Anticommutation bounds for the Γ model on a trigonal bipyramid without equatorial bonds

With Pauli matrices X, Y, Z on 5 sites, H is the sum of
YᵢZⱼ + ZᵢYⱼ on i–j = 2–4, 3–5
XᵢZⱼ + ZᵢXⱼ on i–j = 1–4, 2–5
XᵢYⱼ + YᵢXⱼ on i–j = 1–5, 3–4
Bound its lowest eigenvalue E₀.

Bounds, including those on the stars' eigenvalues, are rounded outwards (lower ones down, upper ones up). Percentages come from the printed bounds.

The 12 terms alone give E₀ ≥ −12×1 = −12. If strings P anticommute in pairs, (Σ cP)² = Σ c². Split H into such groups, and add up their minima:
  Y₂Z₄ + Z₁X₄ + X₃Y₄ ≥ −√3
  Z₂Y₄ + X₁Z₄ + Y₃X₄ ≥ −√3
  Y₃Z₅ + Z₂X₅ + X₁Y₅ ≥ −√3
  Z₃Y₅ + X₂Z₅ + Y₁X₅ ≥ −√3
So E₀ ≥ −4×√3 ≥ −6.929.

Or split H into stars, each with half of each of one site's bonds. Their lowest eigenvalues are at least −1.367 for {1,2,3} and −1.708 for {4,5}, so E₀ ≥ −7.517.

From above, take a stabilizer state with X₁Z₄ = Z₁X₄ = X₂Z₅ = Z₂X₅ = −1. The other 8 terms average 0, as each anticommutes with one of these (Y₂Z₄ with Z₁X₄, Z₂Y₄ with X₁Z₄, Y₃Z₅ with Z₂X₅, Z₃Y₅ with X₂Z₅, X₁Y₅ with Z₁X₄, Y₁X₅ with X₁Z₄, X₃Y₄ with X₁Z₄, Y₃X₄ with X₁Z₄). So E₀ ≤ −4×1 = −4.

Diagonalization certifies −5.43012 ≤ E₀ ≤ −5.43011. Relative to that upper bound, the groups are 28% off, the stars 38% and the stabilizer state 26%. A moment bound minimizes ⟨H⟩ requiring only ⟨O†O⟩ ≥ 0, for O in the span of 1 and:
  the 15 single Paulis (30 moments after symmetry): no gain over −12
  the 12 terms, knowing only which anticommute (Lovász): E₀ ≥ −6.929, 28% off
  the terms, with their true products (51 moments): E₀ ≥ −6.929, 28% off
  + all strings on a site or bond (93 moments): E₀ ≥ −5.778, 6.4% off
  + products of touching terms (135 moments): E₀ ≥ −5.43012, <0.001% off
  + products of any two terms (135 moments, 0.1 s): E₀ ≥ −5.43012, <0.001% off

Uncertified means of each type of term:
term | Lovász | last relaxation | a ground state
YZ | −0.577 | −0.453 | −0.342
ZY | −0.577 | −0.453 | −0.459
XZ | −0.577 | −0.453 | −0.337
ZX | −0.577 | −0.453 | −0.449
XY | −0.577 | −0.453 | −0.567
YX | −0.577 | −0.453 | −0.561